Slowest relaxation of a stirred mixture of 3 species

N particles react by
2A ⇌ A + C, k = 1 forward, 3 back
2A ⇌ 2C, k = 1 forward, 9 back
A + B ⇌ 2B, k = 2 forward, 3 back
2B ⇌ B + C, k = 1 forward, 2 back
B + C ⇌ 2C, k = 1 forward, 2 back
at rates k·nn′/N, or k·n(n − 1)/N for like reactants. Bound the master equation's least nonzero decay rate Δ, over all compositions, as N → ∞.

All bounds are rounded outwards (lower ones down, upper ones up). The percentage width comes from the printed bounds.

Write dp/dt = −Hp/N. Detailed balance holds at A:B:C = 3:2:1, so H is similar to a sum of positive terms hᵢⱼ, one for each pair of particles. Two particles: H = [[4,0,−3,0,0,−18], [0,2,0,−6,0,0], [−2,0,3,0,0,0], [0,−2,0,8,−2,0], [0,0,0,−2,3,−4], [−2,0,0,0,−1,22]] on AA,AB,AC,BB,BC,CC. So a pair term has norm at most 24.018.

Upper bounds. The fractions obey a′ = −3a² − 2ab + 3ac + 3b² + 18c², b′ = 2ab − 4b² + bc + 2c², c′ = 3a² − 3ac + b² − bc − 20c². Near an equilibrium, linear observables are eigenfunctions up to an error of order 1/√N, so each nonzero eigenvalue x of the linearized dynamics is at least Δ. Its matrix is minus the Jacobian. For example, by composition A:B:C,
3:2:1 has [[19,−6,−45], [−4,9,−6], [−15,−3,51]]/6, x(6x² − 79x + 147) = 0, so Δ ≤ (79 − √2713)/12 ≤ 2.2428.

Lower bounds. H² sums products of pair terms that coincide (≥ 0), share one particle (T) or are disjoint (R ≥ 0). If T + tR ≥ κH for n particles and some fixed t, averaging over the n-subsets of N particles gives T + tR(n − 3)/(N − 3) ≥ κH(N − 2)/(n − 2). For large N the left side is at most H², so Δ ≥ κ/(n − 2). For n = 3, κ is the least generalized eigenvalue away from the zero mode. On the class of connected states on which H acts:
AAA,AAB,AAC,ABB,ABC,ACC,BBB,BBC,BCC,CCC: H = [[12,0,−6,0,0,−18,0,0,0,0], [0,8,0,−6,−3,0,0,0,−18,0], [−6,0,10,0,0,−6,0,0,0,−54], [0,−4,0,12,−2,0,−18,0,0,0], [0,−2,0,−2,8,−4,0,−6,0,0], [−6,0,−2,0,−1,28,0,0,0,0], [0,0,0,−4,0,0,24,−4,0,0], [0,0,0,0,−2,0,−6,14,−8,0], [0,−2,0,0,0,0,0,−4,28,−12], [0,0,−2,0,0,0,0,0,−2,66]], T = [[114,0,−54,0,0,−216,0,0,0,324], [0,40,0,−54,−27,12,108,54,−180,216], [−54,0,168,0,6,−114,0,0,72,−2700], [0,−36,0,132,−6,0,−468,60,72,0], [0,−18,8,−6,42,−44,72,−72,24,0], [−72,2,−38,0,−11,354,0,6,0,0], [0,16,0,−104,16,0,432,−108,24,0], [0,12,0,20,−24,8,−162,150,−192,72], [0,−20,16,12,4,0,18,−96,318,−828], [12,4,−100,0,0,0,0,6,−138,2916]], κ = −2.001
That proves nothing.

Lower bounds on Δ as n grows. Knabe's version uses only the n-particle gap ε and the pair term's norm, and the other columns are κ/(n − 2):
n | largest matrix | gap ε of H ≥ | Knabe (ε − 24.018)/(n − 2) | t = 0 | t = 1 | t = 100 | seconds
3 | 10 | 0.8784 | none | fails (≈ −2.0) | fails (≈ −2.0) | fails (≈ −2.0) | 0.01
4 | 15 | 1.594 | none | fails (≈ −0.80) | fails (≈ −0.59) | 1.84 | 0.02
5 | 21 | 2.448 | none | fails (≈ −0.44) | fails (≈ −0.12) | 2.09 | 0.02
7 | 36 | 4.62 | none | fails (≈ −0.15) | 0.314 | 2.188 | 0.02
10 | 66 | 9.067 | none | 0.0293 | 0.682 | 2.217 | 0.04
15 | 136 | 19.48 | none | 0.148 | 1.12 | 2.230 | 0.09
25 | 351 | 45.31 | 0.925 | 0.236 | 1.63 | 2.2363 | 0.7

So 2.2363 ≤ Δ ≤ 2.2428, a width of 0.29% of the upper bound. A worst state (uncertified) at n = 25, t = 100 has mean composition 49:35:16%, against 50:33:17% for the best equilibrium above.